Sums of squares for a spin-½ chain of period two with XZX, ZXZ and XZ terms

Each cell n ∈ ℤ has two spins ½, with Pauli matrices (Xₙ, Yₙ, Zₙ) and (X′ₙ, Y′ₙ, Z′ₙ), and

H = Σₙ [−X′ₙZₙ₊₁X′ₙ₊₁ − 2 Z′ₙXₙ₊₁Z′ₙ₊₁ + XₙZ′ₙ].

Bound the ground-state energy per cell, e, by writing H as a constant plus squares.

Bounds are rounded outwards (lower ones down, upper ones up), but values after ≈ are rounded to the nearest. Gaps come from the printed numbers, unless stated otherwise.

Term by term, e ≥ −4. Anticommuting terms do better: (−X′₁Z₂X′₂ − 2Z′₁X₂Z′₂)² = 5, which leaves X₁Z′₁, so e ≥ −1 − √5 ≥ −3.237.

A square A†A has a nonnegative mean, and a Pauli string's lies in [−1, 1]. Write ≃ for equality once summed over translates.
A = 3 + X₁Z′₁ − X′₁Z₂X′₂ − 2Z′₁X₂Z′₂ has A†A = 15 + 6X₁Z′₁ − 6X′₁Z₂X′₂ − 12Z′₁X₂Z′₂ − 4X₁X₂Z′₂.
The summand of H is then ≃ (1/6) A†A − 5/2 + (2/3) X₁X₂Z′₂, so e ≥ −5/2 − 2/3 = −19/6 ≈ −3.1667.

Matrix-product states of bond dimension χ give e ≤ −3.07225 (χ = 2), −3.072348 (χ = 4) and −3.072349 (χ = 8 to 32). The best product state found has −3.000000, which puts the correlation energy at about 0.072349. Gaps to −3.072349 below are fractions of that.

A semidefinite program finds the best squares built from all strings, of limited length, in a window of sites (ordered 1, 1′, 2, …), with leftover terms of H bounded by their size:

most factors | most sites spanned | window | strings | e ≥ | gap | time
1 | 1 | 4 | 13 | −4 | 13× | 0.01 s
1 | 1 | 12 | 37 | −4 | 13× | 0.01 s
2 | 2 | 4 | 40 | −3.365 | 404% | 0.02 s
2 | 2 | 10 | 112 | −3.354 | 389% | 0.03 s
2 | 3 | 6 | 100 | −3.088 | 22% | 0.03 s
3 | 3 | 4 | 112 | −3.163 | 125% | 0.03 s
3 | 3 | 6 | 208 | −3.0756 | 4.5% | 0.07 s
2 | 3 | 10 | 184 | −3.088 | 22% | 0.05 s
3 | 3 | 8 | 304 | −3.07259 | 0.33% | 0.2 s
3 | 3 | 12 | 496 | −3.072437 | 0.12% | 0.5 s
3 | 4 | 6 | 397 | −3.0756 | 4.5% | 0.3 s
4 | 4 | 6 | 640 | −3.0756 | 4.5% | 0.8 s
4 | 4 | 8 | 1024 | −3.07259 | 0.33% | 2 s

So −3.072437 ≤ e ≤ −3.072349. The lower bound comes from the row (3, 3, 12), by a separate certificate that is not printed. The row (3, 3, 12) falls from −3.072437 to −3.07247 when the squares may not use X′ₙYₙ₊₁X′ₙ₊₁ anywhere, −3.07246 without Y′ₙZₙ₊₁X′ₙ₊₁, −3.07246 without Z′ₙ and −3.07246 without X′ₙZₙ₊₁Y′ₙ₊₁. Dropping the identity, XₙZ′ₙ, Y′ₙYₙ₊₁X′ₙ₊₁ or X′ₙYₙ₊₁Y′ₙ₊₁ alone widens its unrounded gap by under 12%. Other strings, which it uses no more than these, were not tested.

uncertified mean | best row's optimum | trial state
X′ₙZₙ₊₁X′ₙ₊₁ | 0.147 | 0.147
Z′ₙXₙ₊₁Z′ₙ₊₁ | 0.968 | 0.968
XₙZ′ₙ | −0.989 | −0.989
XₙXₙ₊₁Z′ₙ₊₁ | −0.978 | −0.978